Bose–Hubbard model on the Cairo pentagonal lattice at filling 1/4

Each site of the infinite Cairo pentagonal lattice holds any number of bosons, n = b†b. An A site (1/3 of all) has 4 AB bonds, and a B site has 2 AB bonds and 1 BB bond.
H = −Σ_AB K_ij − Σ_BB K_ij + Σ u_i, with K_ij = b_i†b_j + h.c. and u = 10n(n − 1).
Bound e, the lowest energy per site at mean density ⟨n⟩ = 1/4.

Bounds and percentage ranges are rounded outwards (lower ends down, upper ends up). Gaps and other percentages come from the printed numbers.

Anderson's bound writes H as a sum of overlapping cluster Hamiltonians h, each at least its lowest level. A chemical potential handles the density: replacing u by v = u + 3.46n shifts e by 0.865. Each h conserves N = Σ n, so small N can be diagonalized (levels at or near the minimum are rounded down, to certified floors). For the tail of large N, h is bounded by a sum of one-site floors, since ±K_ij ≤ n_i + n_j.
An AB bond, from A to B, has h = −K₁₂ + ¼v₁ + (1/3)v₂. On |0, 2⟩, |1, 1⟩, |2, 0⟩ it is [673/75, −√2, 0; −√2, 1211/600, −√2; 0, −√2, 6.73]. For N = 0…2 the lowest levels are 0, −0.0012, 1.381. For whole n the floor is 2.5n² − 2.635n ≥ 0.2n − 0.335 on A and (10/3)n² − 3.18n ≥ 0.2n − 7/150 on B, so h ≥ 0.2N − 229/600, which is at least 0.0183 from N = 2 on.
A BB bond has h = −K₁₂ + (1/3)(v₁ + v₂). On |1, 1⟩, |2, 0⟩ (symmetrized) it is [173/75, −2; −2, 673/75]. For N = 0…2 the lowest levels are 0, 0.153, 1.753. For whole n the floor is (10/3)n² − 3.18n ≥ 0 on each end, so h ≥ 0 for all N.
So e ≥ −0.865 + 4/3 × (−0.0012) + 1/3 × 0 ≥ −0.867.

For the star of bonds around an A site, let h be 0.99u + 2.2n at the centre, plus the mean of 2u + 2.4n − 4K over its 4 AB neighbours. For N = 0…5 the lowest levels are 0, −0.754, −0.7558, −0.297, 0.654, 3.323. For whole n the floor is 9.9n² − 11.7n ≥ 9n − 10.8 on the centre and 5n² − 5.4n ≥ 9n − 9.4 on each of 4 tips, so h ≥ 9N − 48.4, which is at least 5.6 from N = 6 on.
For the star of bonds around a B site, let h be 0.5n at the centre, plus the mean of 0.005u over its 2 AB neighbours, plus 0.5n − 0.5K for its BB neighbour. For N = 0…2 the lowest levels are 0, −0.0001, −0.0001. For whole n the floor is 0 ≥ 0 on the centre, 0.025n² − 0.025n ≥ 0 on each of 2 tips and 0 ≥ 0 on one tip, so h ≥ 0 for all N.
The stars add up to H with u replaced by u + 2.2n, so e ≥ −0.55 + 1/3 × (−0.7558) + 2/3 × (−0.0001) ≥ −0.802.

Trial states bound e from above. The best Gutzwiller product of one-site states that was found has probabilities P(0), P(1), … ≈ 0.717, 0.280, 0.003, <0.001, … with |⟨b⟩| = 0.49 on A, and 0.769, 0.229, 0.002, <0.001, … with |⟨b⟩| = 0.45 on B. From its unrounded amplitudes, on-site energy 0.04 and hopping −0.714 give e ≤ −0.674. Products of clusters of 2 sites, holding 1/4 of the AB bonds and 1/2 of the BB bonds, give −0.683. Those of 4 sites, holding 3/8 of the AB bonds and 3/4 of the BB bonds, give −0.688.

In the table, a cluster's bonds first have equal weights within a class, each with its share of its ends. Then each u, n and bond gets its own weight. The chemical potential is optimized for every entry. Sectors up to the listed N (sometimes lower for a row's smaller clusters) are certified one by one, on symmetric states, which hold the lowest level by Perron–Frobenius. A double star is a bond and every bond that touches it. Gaps from the reweighted bounds to −0.688 are relative to T = 0.722, the size of the hopping energy in the cluster product.
clusters | sites | N ≤ | states in the largest sector | e ≥ (equal) | e ≥ (reweighted) | gap | seconds
bonds | 2, 2 | 24 | 25 | −0.867 | −0.844 | 22% | 0.1
stars | 5, 4 | 6 | 34 | −0.824 | −0.802 | 16% | 0.2
pentagons | 5 | 6 | 110 | −0.789 | −0.788 | 14% | 0.1
double stars | 7, 6 | 7 | 587 | −0.776 | −0.765 | 11% | 0.5

Once averaged over the lattice's symmetries, a state has the same ⟨n⟩, ⟨u⟩ and ⟨K⟩ throughout each class, and reweighting exploits that. The optimum of the equally weighted double stars has these uncertified averages (leaving out a cluster whose bonds' best weights are nearly 0, where any missing share lies):
part | averages | its best share of the class's u or K
α: 1 B site of degree 3 | ⟨n⟩ = 0.26, ⟨u⟩ = 0.015 | 0.53
β: 1 A site of degree 4 | ⟨n⟩ = 0.32, ⟨u⟩ = 0.029 | 0.84
γ: 3 B sites of degree 1 | ⟨n⟩ = 0.25, ⟨u⟩ = 0.012 | 0.34
δ: 1 A site of degree 1 | ⟨n⟩ = 0.41, ⟨u⟩ = 0.020 | 0.16
ε: 1 B site of degree 1 | ⟨n⟩ = 0.26, ⟨u⟩ = 0.007 | 0.12
1 AB bond α–β | ⟨K⟩ = 0.42 | 0.38
3 AB bonds β–γ | ⟨K⟩ = 0.54 | 0.44
1 AB bond α–δ | ⟨K⟩ = 0.63 | 0.17
1 BB bond α–ε | ⟨K⟩ = 0.50 | 0.98
After reweighting, ⟨u⟩ = 0.013 on B sites, ⟨u⟩ = 0.027 on A sites, ⟨K⟩ = 0.48 on AB bonds and ⟨K⟩ = 0.43 on BB bonds. Leaving the weights of n, of u or of the bonds unoptimized gives −0.772, −0.768 or −0.776. With all weights free, also making equivalent sites agree on every P(n) up to n = 4 adds nothing visible. Thus −0.765 ≤ e ≤ −0.688, and the Gutzwiller bound is too high by 1.9% to 13% of T.

With the hopping scaled by s, using reweighted double stars:
s | e ≥ | Gutzwiller e ≤ | its largest |⟨b⟩|
1/4 | −0.188 | −0.160 | 0.46
1/2 | −0.378 | −0.326 | 0.47
3/4 | −0.571 | −0.498 | 0.48
5/4 | −0.962 | −0.854 | 0.50
3/2 | −1.160 | −1.038 | 0.50
2 | −1.559 | −1.415 | 0.51
As e is concave in s, the true hopping energy at s = 1 is at least (−1.559 + 0.688)/1 = −0.871 and at most (−0.688 + 0.188)/0.75 < −0.666.